Two equal rooms joined by one door

The hard box 0 < x < 8, 0 < y < 9 has a thin hard wall at x = 4, open for 0 < y < 4. Bound the lowest levels of the continuum −∇².

Bounds, including those on the lowest level's shift, are rounded outwards (lower ones down, upper ones up). Gaps and the shift come from the printed numbers.

Without the wall, the first levels are 145π²/5184 = 0.2761 and 337π²/5184 = 0.6416. With the door shut, the first is 97π²/1296 = 0.7387. At energy E, the mode sin qy with q = mπ/9 has κ = √(q² − E), and with unit value at the wall and zero at both ends, its slope drops there by D = 2κ coth 4κ.

Weinstein's method lowers the levels by relaxing ψ = 0 on the wall to the single condition ∫gψ dy = 0. Take g = 12 on (4, 4.25) and 1 on (4.25, 9), so that G = ∫g sin qy dy = [12 cos(4q) − 11 cos(17q/4) − cos(9q)]/q. At E = 0.495:

m | κ | D | G | G²/D ≤
1 | 0.6109i | −1.456 | 6.088 | −25.45
2 | 0.08725i | 0.4795 | −2.068 | 8.92
3 | 0.77564 | 1.558 | −2.056 | 2.72
4 | 1.206 | 2.412 | −1.536 | 0.98
5 | 1.597 | 3.194 | 3.176 | 3.16
6 | 1.9727 | 3.945 | 1.206 | 0.37
7 | 2.340 | 4.680 | −1.624 | 0.57
8 | 2.7024 | 5.405 | −2.629 | 1.28
9 | 3.062 | 6.124 | 1.662 | 0.46
10 | 3.419 | 6.838 | 2.336 | 0.80

The later terms add at most 6.12, for a total of at most −0.07. A negative total means that the constraint removes the one level below E, so λ₁ ≥ 0.495. From above, let ψ solve −∇²ψ = Eψ in each room. Across the door it is piecewise linear, with 0 at the ends and 3 at 2 and 2 at 3.5. Its transform is F = [13/6 sin(2q) + 10/3 sin(7q/2) − 4 sin(4q)]/q². At E = 0.53:

m | κ | D | F | F²D ≤
1 | 0.63887i | −1.924 | 4.808 | −44.47
2 | 0.20643i | 0.38084 | 5.9671 | 13.57
3 | 0.7527 | 1.513 | 3.350 | 16.98
4 | 1.1914 | 2.383 | 0.015 | 0.01
5 | 1.58625 | 3.173 | −1.277 | 5.18
6 | 1.964 | 3.928 | −0.559 | 1.23
7 | 2.3325 | 4.665 | 0.299 | 0.42
8 | 2.696 | 5.392 | 0.180 | 0.18
9 | 3.056 | 6.112 | −0.338 | 0.70
10 | 3.414 | 6.828 | −0.303 | 0.63

The later terms add at most 5.46, for a total of at most −0.11. This has the sign of ∫|∇ψ|² − Eψ², so λ₁ ≤ 0.53. With several functions of each kind the sums become matrices, whose negative eigenvalues count the levels. The first row below starts afresh, with a constant g on each piece of wall and a single hat function in each door, and later rows subdivide these, most finely near the wall's tips. Levels that the first row already fixes to within 0.05% are left out.

functions g, ψ | λ₁ | λ₃ | λ₅ | λ₁'s gap/shift | time
1, 1 | 0.434 to 0.564 | 0.907 to 0.938 | 1.25 to 1.56 | 59% | 0.2 s
4, 3 | 0.513 to 0.527 | 0.921 to 0.937 | 1.506 to 1.551 | 6.4% | 0.1 s
8, 7 | 0.5178 to 0.5204 | 0.9315 to 0.9331 | 1.523 to 1.530 | 1.2% | 0.2 s
16, 14 | 0.51877 to 0.51907 | 0.9323 to 0.9326 | 1.526 to 1.528 | 0.14% | 0.3 s

The shift of λ₁ from the shut room is 0.2196 to 0.2200, and the table divides by the first. This shift is also the splitting from the lowest odd state, since that ignores the door.